²⁶Al in the d5/2–s1/2 shell model with pairing and quadrupole forces

²⁶Al is modelled as five protons and five neutrons outside an inert ¹⁶O core, in the finite basis of the orbits 0d5/2 and 1s1/2 at ε = 0 and 0.9 MeV. They interact only through isovector pairing of time-reversed states, with G = 0.8 MeV (so that a J = 0 pair in one orbit gains (j + ½)G), and the force −0.4 MeV·(r₁r₂/b²)² P₂(cos θ₁₂) between distinct nucleons, for oscillator orbitals of length b. Bound the ground-state energy E, the lowest of 388 levels.

Bounds are rounded outwards (lower ones down, upper ones up). Gaps come from the printed numbers, and each set of other percentages is rounded to sum to 100%, counting any unlisted rest.

Diagonal elements of the interaction V, in MeV:
d5/2–d5/2, J = 0…5: −3.52, −0.74, −0.11, 0.46, 0.56, −0.40
d5/2–s1/2, J = 2, 3: 0.16, −0.80 (T = 0) and −0.16, 0.80 (T = 1)
s1/2–s1/2, J = 0, 1: −0.80, 0
Between J = 0 pairs in d5/2, s1/2, V ≈ [−3.52, −2.77; −2.77, −0.80].

Average over all determinants of protons (d5/2)⁵, neutrons (d5/2)⁵. Pair counts times means of the unrounded V, isospin 0 then 1, are (175/12)·(−0.160) + (365/12)·0.064 for d5/2–d5/2. With Σε = 0, this centroid gives E ≤ −0.38.

H is the sum over 45 pairs of V + (ε₁ + ε₂)/9, whose lowest eigenvalues, with their (J, T), are at least −5.193 (0, 1), −1.430 (3, 0), −1.324 (1, 0) and −0.890 (2, 1). So E ≥ 45·(−5.193) ≥ −233.69. By Yang's bound one pair state holds at most 10·8/(2·16) = 5/2 pairs, so filling the multiplets gives E ≥ (15/2)·(−5.193) + (35/2)·(−1.430) + (15/2)·(−1.324) + (25/2)·(−0.890) ≥ −85.03.

Minimizing ⟨H⟩ over two-body density matrices that obey necessary conditions gives a lower bound. Coupled to good angular momentum, the matrix has 16 entries. D, Q and G require ⟨O†O⟩ ≥ 0 for O = aa, a†a† and a†a, and T1 and T2 require ⟨O†O + OO†⟩ ≥ 0 for a†a†a† and a†a†a, in blocks labelled by the rank and isospin of O. Where a row's optimum clearly violates a block not yet imposed, one is named.
conditions | blocks, largest size | E ≥ | gap | violated eigenvalue | time
D | 8, 2 | −233.66 | 2141% | G(1, 0): −5.3 | 7 ms
DQ | 16, 2 | −75.18 | 619% | G(1, 0): −1.9 | 10 ms
DG | 20, 3 | −19.63 | 85% | Q(3, 0): −0.20 | 20 ms
DQG | 28, 3 | −17.69 | 66% | T2(3/2, 1/2): −0.14 | 20 ms
+T1 | 40, 6 | −16.83 | 58% | T2(3/2, 1/2): −0.11 | 40 ms
+T2 | 55, 18 | −13.74 | 28% | – | 60 ms
From above, Hartree–Fock (90 ms) gives −4.36 and diagonalization (388 states, 20 ms) gives −10.79. So −13.74 ≤ E ≤ −10.79 MeV, with the lower bound from the +T2 row, whose own certificate isn't printed. Gaps to that upper bound are shares of 10.41 MeV, the trial state's gain below the centroid.

In the trial state, the DQG certificate's squares make up its gap of 6.90 MeV (G 80%, Q 20%). Of its 12 G blocks, these matter most. Listed, from unrounded values, are the lowest eigenvalue at the DQ optimum, the MeV lost if the block is dropped, its squares' value in the trial state, and the main transitions in its leading square.
block | eigenvalue | loss | value | transitions
(1, 0) | −1.91 | 6.4 | 0.15 | 99% d5/2→d5/2
(0, 1) | 0.91 | 6.1 | 2.16 | 75% d5/2→d5/2, 25% s1/2→s1/2
(3, 0) | −1.61 | 3.1 | 0.45 | 52% s1/2→d5/2, 29% d5/2→s1/2, 19% d5/2→d5/2
(2, 0) | −1.61 | 0.76 | 0.15 | 59% s1/2→d5/2, 41% d5/2→s1/2
(1, 1) | −0.32 | 0.39 | 0.95 | 60% d5/2→d5/2, 40% s1/2→s1/2
(5, 0) | −1.36 | 0.22 | 0.13 | 100% d5/2→d5/2
(3, 1) | −0.27 | 0.15 | 1.56 | 46% s1/2→d5/2, 30% d5/2→d5/2, 24% d5/2→s1/2

The orbits' occupations (uncertified), and the number of pairs in the fullest J = 0 isotriplet, with I the total spin:
optimum | d5/2 | s1/2 | pairs | ⟨I²⟩
DQ | 7.91 | 2.09 | 15.70 | −149.0
DQG | 7.98 | 2.02 | 3.73 | 0.0
+T1 | 7.85 | 2.15 | 3.74 | 0.0
+T2 | 8.41 | 1.59 | 3.34 | 0.2
Hartree–Fock | 7.86 | 2.14 | 1.62 | 18.8
diagonalization | 8.16 | 1.84 | 3.21 | 0

The lowest level of each of these spins, with the same H, has these two lower bounds and upper bound:
I | DQG | +T2 | E ≤
0 | −17.69 | −13.51 | −10.79
1 | −17.51 | −13.55 | −6.52
2 | −17.13 | −12.91 | −7.45
3 | −16.50 | −11.90 | −6.29
4 | −15.55 | −10.50 | −5.25
5 | −14.31 | −8.70 | −6.00
6 | −12.68 | −6.45 | −2.60
These figures can't order I = 1, 2 or 3 against I = 0. Above the I = 0 level, I = 5 lies at 2.09 to 7.51, I = 4 lies at 0.29 to 8.26 and I = 6 lies at 4.34 to 10.91 MeV.